Two-electron density-matrix bounds for sextet WH, (7e, 7o)

The bond length is set to 1.72 Å. H is the Coulomb Hamiltonian of 7 electrons in the 7 natural orbitals of a ⁶A₁ CASSCF/def2-SVP (core potential on W) solution, with 4 inner orbitals (2 a₁, 1 b₁, 1 b₂) kept full. This finite model is defined by its integrals in double precision, and its lower bounds say nothing about the continuum.

Orbitals (C2v labels; main atomic weights):
1 (a₁): σ; H 1s 66%, W 5d 20%
2 (a₁), 3 (a₂): W 5dδ
4 (b₁), 5 (b₂): W 5dπ
6 (a₁): σ on W; W 6s 64%, W 5d 35%
7 (a₁): σ*; W 5d 38%, H 1s 32%

The determinant Φ with occupations |2111110⟩ and unpaired spins up lies at −66.9016 hartree. E is H's lowest sextet eigenvalue, in millihartree (mEh) from there, and −E will be called the correlation energy. How closely does each positivity condition bound E, and what does it forbid?

Energy bounds are rounded outwards (lower ones down, upper ones up). The gaps and percentages that follow come from the printed numbers, and are rounded up where marked ≤.

⟨H⟩ is linear in the one- and two-electron density matrices (the moments), so its minimum under conditions that every state obeys is a lower bound, here certified in interval arithmetic. The minimizing moments are called the optimum. With annihilators a, occupations n = a†a and their total N, ⟨B†B⟩ ≥ 0 for any linear combination B of monomials aa (D), a†a† (Q) or a†a (G). With S_z = S = 5/2, the sum rules are ⟨X(N↑ − 6)⟩ = ⟨X(N↓ − 1)⟩ = ⟨XS₊⟩ = 0 for X = 1 or a†a. They fix 15 ↑↑, 6 ↑↓ and 0 ↓↓ electron pairs, and 0, 6 and 15 hole pairs. The 513 distinct moments fill blocks of these sizes.
operators | A₁ | A₂ | B₁ | B₂
D, Q, ΔS_z = 0 | 19 | 10 | 10 | 10
D, Q, ΔS_z = ±1 | 6 | 5 | 5 | 5
G, ΔS_z = 0 | 38 | 20 | 20 | 20
G, ΔS_z = ±1 | 19 | 10 | 10 | 10

H couples Φ by V = 133 mEh to a function with occupations |0111112⟩ that lies Δ = 1057 above it, so those two alone reach about Δ/2 − √(V² + Δ²/4) = −16. Full CI (18 ⁶A₁ functions) gives a state Ψ with the leading weights |2111110⟩ 0.975, |0111112⟩ 0.016, |1111111⟩ 0.0070, |1111102⟩ 0.0013, |0111121⟩ 0.00058 and occupations 1.959, 1.000, 1.000, 1.000, 1.000, 0.999, 0.042. Ψ proves E ≤ −21.0287 and is numerically exact, so a lower bound's gap to that is its own slack.

In the ladder, Pauli caps each spin orbital at one electron. An eigenvalue is the least value of a condition's mean square over B with coefficients of norm 1, and the last column has those below −10⁻⁵ of the next two conditions, at each optimum.
conditions | E ≥ | gap | gap over −E | seconds | eigenvalues
D | −1386 | 1364.9713 | 6491% | 0.3 | Q −2.5, G −8.9
D+Pauli | −457 | 435.9713 | 2073% | 0.3 | Q −1.0, G −4.1
DQ | −23.29 | 2.2613 | 11% | 0.4 | G −0.017
DG | −21.0288 | 0.0001 | ≤ 0.00048% | 0.5 | –
DQG | −21.0288 | 0.0001 | ≤ 0.00048% | 0.5 | –

D alone lets orbital 1 [σ] hold 3.19 electrons, and Pauli closes 68% of the D gap.

The D+Pauli optimum violates Q, for example on orbitals 2, 3 [W 5dδ]. For B = a†₂↑a†₃↑, B†B = (1−n₂↑)(1−n₃↑) = 1 − n₂↑ − n₃↑ + n₂↑n₃↑ has the rounded mean 0.000 in Ψ, but −0.992 in that optimum. In all, Q closes 99.5% of the D+Pauli gap. Imposing this inequality alone gains next to nothing. All of Q on these 2 orbitals gives E ≥ −437, or 4.6% of the gain from Q.

The DQ optimum violates G, for example on orbital 7 [σ*]. For B = a†₇↑a₇↓, B†B = (1−n₇↑)n₇↓ = n₇↓ − n₇↑n₇↓ has the mean 0.002 in Ψ, but −0.010 in that optimum. In all, G closes 99.996% of the DQ gap. Imposing this inequality alone gives E ≥ −22.223, or 47% of the gain from G.

The optima's moments, here and above, are uncertified. In this selection, n with no arrow counts both spins, and S is an orbital's spin.
rounded mean of | Ψ | DQG | DQ
n₁ | 1.959 | 1.959 | 1.955
n₂, n₃, n₄, n₅ | 1.000 | 1.000 | 1.000
n₆ | 0.999 | 0.999 | 1.001
n₇ | 0.042 | 0.042 | 0.045
a†₇↑a†₇↓a₁↓a₁↑ | −0.124 | −0.124 | −0.144
S₂·S₃ | 0.250 | 0.250 | 0.249
S₂·S₄ | 0.250 | 0.250 | 0.243

So −21.0288 ≤ E ≤ −21.0287.